The scattering parameter of the Woods–Saxon potential of radius 1 in two dimensions, |m| = 1, bounded by its Born series

In the continuum in two dimensions, H = −∇² + g v(r) (ħ = 1, mass ½), with v(r) = 1/(1 + e^(r − 1)). At zero energy and |m| = 1 the radial function R approaches r − a/r. How tightly do N Born terms confine a at g = 6 and g = −1.81, and what changes with |m| = 2?

Bounds are rounded outwards (lower ones down, upper ones up), as is the limit on the eigenvalues x, but coefficients in formulas go to the nearest. Percentages, except shares of μ, come from the printed numbers.

In the Born series a = m₀g − m₁g² + m₂g³ − …, each order inserts v and the zero-energy Green function min(r, s)/(2 max(r, s)) once more. Piecewise Taylor polynomials enclose these nested integrals in 0.4 s:

m₀ = ∫ r³ v dr/2 ≈ 7.194678
m₁ ≈ 2.771458, m₂ ≈ 1.328468, m₃ ≈ 0.6641949, m₄ ≈ 0.3355375, m₅ ≈ 0.1699794, m₆ ≈ 0.08617655

These are moments of a positive measure μ on the eigenvalues x of the Birman–Schwinger kernel K = √v (−∇²)⁻¹ √v, and a = ∫ g dμ/(1 + gx). Here Tr K ≈ 0.90314 and Tr K² ≈ 0.28610, which exceeds each x², so 0 < x < 1/1.86. For g > −1.86, Jensen's inequality for dμ shows that 7.19468g/(1 + 0.385209g) is below a for repulsion and above it for attraction. For x dμ it gives a ≤ 7.19468g − 2.77146g²/(1 + 0.479339g). For (1 − 1.86x)dμ, whose mean is (m₁ − 1.86m₂)/(m₀ − 1.86m₁) ≈ 0.147324, it gives a ≥ 2.80969g/(1 + 0.147324g) + 4.38499g/(1 + 50g/93). With m₀m₂ − m₁² ≈ 1.8769, m₀m₃ − m₁m₂ ≈ 1.0969 and m₁m₃ − m₂² ≈ 0.075961, the two-point Gauss rule sharpens the first formula to (7.19468g + 1.43313g²)/(1 + 0.584402g + 0.0404711g²). Decimals are shown rounded, while these formulas, the Born sums and the bounds use unrounded ones. The tables use such rules for N moments, fixing nodes at the ends of the range as needed (Radau, Lobatto), and gaps are relative to a as found by direct integration.

At g = 6 the series diverges, its radius being below m₀/m₁ ≈ 2.596:
N | Born sum | lower | upper | gap
1 | 43.17 | 10.2 | 43.2 | 205%
2 | −56.60 | 13.0 | 19.6 | 41%
3 | 230.3 | 15.17 | 17.5 | 15%
4 | −630.5 | 15.89 | 16.67 | 4.9%
5 | 1979 | 15.95 | 16.106 | 0.97%
6 | −5952 | 16.0635 | 16.094 | 0.19%
7 | 18170 | 16.0647 | 16.06791 | 0.020%
Direct integration (uncertified) gives 16.06740, so the upper bound has 77% of the slack at N = 4.

At g = −1.81 the sector has no bound state, since 1.81 < 1.86:
N | Born sum | lower | upper | gap
1 | −13.02 | −485 | −13 | 405%
2 | −22.10 | −351 | −43 | 265%
3 | −29.98 | −303 | −81 | 191%
4 | −37.11 | −270 | −111.2 | 136%
5 | −43.63 | −195 | −115.88 | 68%
6 | −49.60 | −132 | −116.389 | 13%
7 | −55.09 | −117.28 | −116.4149 | 0.74%
Direct integration (uncertified) gives −116.4163, so the four-term sum misses by 68% and the Gauss rule by 4.5%.

With |m| = 2, R approaches r² − a/r²:
m₀ = ∫ r⁵ v dr/4 ≈ 78.66701
m₁ ≈ 5.681479, m₂ ≈ 0.7726856, m₃ ≈ 0.1238009
Now Tr K ≈ 0.45157 and Tr K² ≈ 0.040919, so 0 < x < 1/4.9. For g > −4.9, 62.1911g/(1 + 0.0372891g) + 16.4759g/(1 + 10g/49) ≤ a ≤ 78.6670g − 5.68148g²/(1 + 0.136001g). At g = 6 that is 349.3 ≤ a ≤ 359.4, around the integrated 354.20, a gap of 2.9% instead of 15%. The Gauss rule (78.6670g + 9.08028g²)/(1 + 0.187649g + 0.00373010g²) gives a ≥ 353.46. Numerically, the largest x is 1/5.679 instead of 1/1.972, and its share of μ 27% instead of 70%.